Bounding H² instead of H: the Majorana–Hubbard model on a graph of six sites and six bonds

The γᵢ are Hermitian, with γᵢγⱼ + γⱼγᵢ = 2δᵢⱼ, and act on 8 states, of both fermion parities. A string is a Hermitian product such as iγ₁γ₂, and squares to 1. Enclose the lowest eigenvalue E₀ of
  H = 3iγ₁γ₂ + 3iγ₂γ₃ − iγ₂γ₄ + iγ₃γ₅ + 3iγ₄γ₅ + 3iγ₄γ₆ − γ₂γ₃γ₄γ₅

Bounds are rounded outwards (lower ones down, upper ones up). Percentages come from the rounded numbers as printed.

A sum Σ aP of mutually anticommuting strings squares to Σ a², so it is at least −√(Σ a²). Splitting the terms into such groups,
  3iγ₁γ₂ + 3iγ₂γ₃ ≥ −√(9 + 9) = −3√2
  −iγ₂γ₄ + 3iγ₄γ₅ + 3iγ₄γ₆ ≥ −√(1 + 9 + 9) = −√19
  iγ₃γ₅ − γ₂γ₃γ₄γ₅ ≥ −2 (term by term)
and E₀ ≥ −2 − 3√2 − √19 ≥ −10.6016.

In H², only commuting pairs leave cross terms:
  2(3iγ₁γ₂)(iγ₃γ₅) = −6γ₁γ₂γ₃γ₅
  2(3iγ₁γ₂)(3iγ₄γ₅) = −18γ₁γ₂γ₄γ₅
  2(3iγ₁γ₂)(3iγ₄γ₆) = −18γ₁γ₂γ₄γ₆
  2(3iγ₂γ₃)(3iγ₄γ₅) = −18γ₂γ₃γ₄γ₅
  2(3iγ₂γ₃)(3iγ₄γ₆) = −18γ₂γ₃γ₄γ₆
  2(3iγ₂γ₃)(−γ₂γ₃γ₄γ₅) = 6iγ₄γ₅
  2(−iγ₂γ₄)(iγ₃γ₅) = −2γ₂γ₃γ₄γ₅
  2(−iγ₂γ₄)(−γ₂γ₃γ₄γ₅) = 2iγ₃γ₅
  2(iγ₃γ₅)(3iγ₄γ₆) = 6γ₃γ₄γ₅γ₆
  2(iγ₃γ₅)(−γ₂γ₃γ₄γ₅) = −2iγ₂γ₄
  2(3iγ₄γ₅)(−γ₂γ₃γ₄γ₅) = 6iγ₂γ₃
So H² = 39 − 6γ₁γ₂γ₃γ₅ − 18γ₁γ₂γ₄γ₅ − 18γ₁γ₂γ₄γ₆ − 20γ₂γ₃γ₄γ₅ − 18γ₂γ₃γ₄γ₆ + 6iγ₄γ₅ + 2iγ₃γ₅ + 6γ₃γ₄γ₅γ₆ − 2iγ₂γ₄ + 6iγ₂γ₃. Shifting H cancels γ₂γ₃γ₄γ₅: (H − 10)² = 139 − 6γ₁γ₂γ₃γ₅ − 18γ₁γ₂γ₄γ₅ − 18γ₁γ₂γ₄γ₆ − 60iγ₁γ₂ − 18γ₂γ₃γ₄γ₆ − 54iγ₄γ₅ − 54iγ₂γ₃ − 18iγ₃γ₅ + 18iγ₂γ₄ + 6γ₃γ₄γ₅γ₆ − 60iγ₄γ₆.

Grouping again,
  −60iγ₁γ₂ − 54iγ₂γ₃ ≤ √(3600 + 2916) = 6√181
  18iγ₂γ₄ − 54iγ₄γ₅ − 60iγ₄γ₆ ≤ √(324 + 2916 + 3600) = 6√190
  −18iγ₃γ₅ − 18γ₁γ₂γ₄γ₅ ≤ √(324 + 324) = 18√2
  −18γ₁γ₂γ₄γ₆ − 18γ₂γ₃γ₄γ₆ ≤ √(324 + 324) = 18√2
  −6γ₁γ₂γ₃γ₅ + 6γ₃γ₄γ₅γ₆ ≤ 12 (term by term)
Thus (H − 10)² ≤ 151 + 36√2 + 6√181 + 6√190 and E₀ ≥ −9.1139.

For an upper bound, start from the state with iγ₁γ₂ = iγ₃γ₅ = iγ₄γ₆ = −1. With c = cos θ and s = sin θ, U = exp(iθG/2) has U†PU = cP + i·sPG if P anticommutes with G. Apply U in turn for
  G = iγ₅γ₆, c₁ = 4/5, s₁ = −3/5
  G = iγ₁γ₃, c₂ = 4/5, s₂ = −3/5
Only products of the fixed strings have nonzero means in the starting state, so ⟨iγ₁γ₂⟩ = −c₂ = −4/5, ⟨iγ₂γ₃⟩ = s₂ = −3/5, ⟨iγ₂γ₄⟩ = 0, ⟨iγ₃γ₅⟩ = −c₁c₂ = −16/25, ⟨iγ₄γ₅⟩ = s₁ = −3/5, ⟨iγ₄γ₆⟩ = −c₁ = −4/5, ⟨γ₂γ₃γ₄γ₅⟩ = −s₁s₂ = −9/25. This gives ⟨H⟩ = 3·(−4/5) + 3·(−3/5) − 16/25 + 3·(−3/5) + 3·(−4/5) + 9/25 = −8.68.

Hence −9.1139 ≤ E₀ ≤ −8.68, a gap of 5.0% of the trial energy's depth below the spectrum's mean (at 0). Numerically (uncertified) E₀ ≈ −8.7280, so the lower bound has 89% of the slack.